Ground-state phase diagram of the Ising model on the chain

The infinite chain has a site at every integer x, and R is the distance between two sites. Each site has a spin σ = ±1, and H = Σ J σᵢσⱼ, counting each pair once, with couplings labelled by symmetry class.

class | R² | example | pairs per site
1 | 1 | 0 to 1 | 1
4 | 16 | −3 to 1 | 1
5 | 25 | −4 to 1 | 1
6 | 36 | −4 to 2 | 1

Bound the ground-state energy per site, E₀, for all real J₁, J₄, J₅ and J₆.

With spatial averages C = ⟨σᵢσⱼ⟩, the energy per site is E = J₁C₁ + J₄C₄ + J₅C₅ + J₆C₆. An inequality that holds in every state of a small cluster can be averaged over all the cluster's symmetry images. That makes it a linear constraint on these moments in any configuration, periodic or not. Below, a, b, c, … are the values on a cluster's sites, in order, and brackets give the classes of their pairs.

On the straight row a at −4, b at 0, c at 1 [bc in class 1; ab in 4; ac in 5], ⟨(a−b+c)²⟩ = 3 − 2C₁ − 2C₄ + 2C₅ ≥ 1, as the sum is odd, so L₁ = 1 − C₁ − C₄ + C₅ ≥ 0.
On the straight row a at −5, b at 0, c at 1 [bc in 1; ab in 5; ac in 6], (a−b+c)² ≥ 1 gives L₂ = 1 − C₁ − C₅ + C₆ ≥ 0.
On the sites of L₂, (a+b−c)² ≥ 1 gives L₃ = 1 − C₁ + C₅ − C₆ ≥ 0.
On the sites of L₁, (a+b−c)² ≥ 1 gives L₄ = 1 − C₁ + C₄ − C₅ ≥ 0.
On the sites of L₁, (b+c−a)² ≥ 1 gives L₅ = 1 + C₁ − C₄ − C₅ ≥ 0.
On the sites of L₂, (b+c−a)² ≥ 1 gives L₆ = 1 + C₁ − C₅ − C₆ ≥ 0.
On the sites of L₂, (a+b+c)² ≥ 1 gives L₇ = 1 + C₁ + C₅ + C₆ ≥ 0.
On the sites of L₁, (a+b+c)² ≥ 1 gives L₈ = 1 + C₁ + C₄ + C₅ ≥ 0.
On the straight row a at 3, b at 2, c at 1, d at 0, e at −1 [ab, bc, cd, de in 1; ea in 4], one of a = b, b = c, c = d, d = e, e ≠ a must fail. Their failure rates obey 4(1 − C₁)/2 + (1 + C₄)/2 ≥ 1, or L₉ = 3 − 4C₁ + C₄ ≥ 0.
On the straight row a at 6, b at 0, c at −6, d at −2, e at 2 [cd, de, ea in 4; ab, bc in 6], one of a = b, b = c, c ≠ d, d ≠ e, e ≠ a must fail. Their failure rates obey 2(1 − C₆)/2 + 3(1 + C₄)/2 ≥ 1, or L₁₀ = 3 + 3C₄ − 2C₆ ≥ 0.
On the straight row a at 0, b at −4, c at 2, d at −2, e at 4 [ab, cd, ea in 4; bc, de in 6], one of a ≠ b, b ≠ c, c ≠ d, d ≠ e, e ≠ a must fail. Their failure rates obey 3(1 + C₄)/2 + 2(1 + C₆)/2 ≥ 1, or L₁₁ = 3 + 3C₄ + 2C₆ ≥ 0.
On the straight row a at 1, b at 0, c at −1, d at 3, e at 2 [ab, bc, de, ea in 1; cd in 4], one of a ≠ b, b ≠ c, c ≠ d, d ≠ e, e ≠ a must fail. Their failure rates obey 4(1 + C₁)/2 + (1 + C₄)/2 ≥ 1, or L₁₂ = 3 + 4C₁ + C₄ ≥ 0.
On the straight row a at −2, b at −1, c at 0, d at 1, e at 2, f at 3, g at 4, add these lines, whose means follow the arrows:
  −(bc + ef) − 3(ab + fg) → −8C₁
  3bf + ae + cg → 5C₄
  −3(af + bg) → −6C₅
  3ag → 3C₆
  ac + eg − (bd + df) → 0, in a further class 2, with R² = 4
  ad + dg − (be + cf) → 0, in a further class 3, with R² = 9
Over 2⁷ states the least sum is −6, so L₁₃ = 6 − 8C₁ + 5C₄ − 6C₅ + 3C₆ ≥ 0.
On the sites of L₁₃, add:
  3(ab + fg) + bc + ef → 8C₁
  3bf + ae + cg → 5C₄
  3(af + bg) → 6C₅
  3ag → 3C₆
  ac + eg − (bd + df) → 0, in class 2
  be + cf − (ad + dg) → 0, in class 3
Over 2⁷ states the least sum is −6, so L₁₄ = 6 + 8C₁ + 5C₄ + 6C₅ + 3C₆ ≥ 0.

These enclose a polytope with 11 vertices. As E is linear, its least value at a vertex bounds E₀ from below.

vertex | k with Lₖ = 0 | C₁ | C₄ | C₅ | C₆ | E
I | 1, 2, 3, 4, 5, 6, 9, 13 | 1 | 1 | 1 | 1 | J₁ + J₄ + J₅ + J₆
II | 1, 3, 5, 6, 7, 8, 12, 14 | −1 | 1 | −1 | 1 | J₄ + J₆ − J₁ − J₅
III | 3, 6, 8, 10 | −1/3 | −1/3 | −1/3 | 1 | (3J₆ − J₁ − J₄ − J₅)/3
IV | 1, 2, 5, 7 | 0 | 1 | 0 | −1 | J₄ − J₆
V | 2, 4, 5, 6, 11, 12, 13 | −3/5 | −3/5 | 1 | −3/5 | (5J₅ − 3J₁ − 3J₄ − 3J₆)/5
VI | 3, 4, 6, 10 | 1/3 | −1/3 | 1/3 | 1 | (J₁ − J₄ + J₅ + 3J₆)/3
VII | 3, 4, 8, 9, 10, 11, 13 | 1/2 | −1 | −1/2 | 0 | (J₁ − 2J₄ − J₅)/2
VIII | 4, 6, 8, 10, 11, 12, 14 | −1/2 | −1 | 1/2 | 0 | (J₅ − J₁ − 2J₄)/2
IX | 1, 3, 7, 8, 9, 11, 14 | 3/5 | −3/5 | −1 | −3/5 | (3J₁ − 3J₄ − 5J₅ − 3J₆)/5
X | 1, 2, 7, 9, 11, 13 | 2/3 | −1/3 | −2/3 | −1 | (2J₁ − J₄ − 2J₅ − 3J₆)/3
XI | 2, 5, 7, 11, 12, 14 | −2/3 | −1/3 | 2/3 | −1 | (2J₅ − 2J₁ − J₄ − 3J₆)/3

Periodic structures realize these:
I: σ = +1 everywhere.
II: σ = −1 only where x ≡ 0 mod 2 (2-site cell).
III: σ = +1 only where x ≡ 0 mod 3 (3-site cell).
IV: σ = −1 only where x ≡ 0, 1 mod 4 (4-site cell).
V: σ = −1 only where x ≡ 0, 2 mod 5 (5-site cell).
VI: σ = −1 only where x ≡ 0, 1, 2 mod 6 (6-site cell).
VII: σ = −1 only where x ≡ 0, 1, 2, 3 mod 8 (8-site cell).
VIII: σ = −1 only where x ≡ 0, 1, 3, 6 mod 8 (8-site cell).
IX: σ = −1 only where x ≡ 0, 1, 2, 3, 4 mod 10 (10-site cell).
X: σ = −1 only where x ≡ 0, 1, 2, 3, 4, 5 mod 12 (12-site cell).
XI: σ = −1 only where x ≡ 0, 1, 3, 5, 8, 10 mod 12 (12-site cell).

As all 11 are realized, the bound is always exact. A realized vertex is a ground state wherever no adjacent vertex (in brackets) is lower, for example:
IX: J₁ + 4J₄ + 5J₅ + 4J₆ ≥ 0 (I), J₄ + J₆ ≥ J₁ (II), 5J₅ + 6J₆ ≥ J₁ + 4J₄ (VII), 15J₅ + 6J₆ ≥ 11J₁ + 4J₄ (VIII), J₁ + 4J₄ + 5J₅ ≥ 6J₆ (X), 4J₄ + 25J₅ ≥ 19J₁ + 6J₆ (XI).
X: J₁ + 4J₄ + 5J₅ + 6J₆ ≥ 0 (I), 2J₄ + J₅ ≥ J₁ (IV), 25J₅ + 6J₆ ≥ 19J₁ + 4J₄ (V), J₅ + 6J₆ ≥ J₁ + 4J₄ (VII), 6J₆ ≥ J₁ + 4J₄ + 5J₅ (IX), J₅ ≥ J₁ (XI).
XI: 4J₄ + 6J₆ ≥ J₁ + 5J₅ (II), J₁ + 2J₄ ≥ J₅ (IV), J₁ + 5J₅ + 6J₆ ≥ 4J₄ (V), J₁ + 6J₆ ≥ 4J₄ + J₅ (VIII), 19J₁ + 6J₆ ≥ 4J₄ + 25J₅ (IX), J₁ ≥ J₅ (X).

The last table starts from the box in which each moment has its own range, and admits the Lₖ by cluster size. It counts the region's vertices and those that a structure realizes. The searches whose results were kept took 0.4 s.

inequalities | vertices | realized | relative volume
none | 16 | 2 | 6.92
up to 3 sites | 6 | 3 | 1.15
up to 5 sites | 13 | 11 | 1.05
up to 7 sites | 11 | 11 | 1.00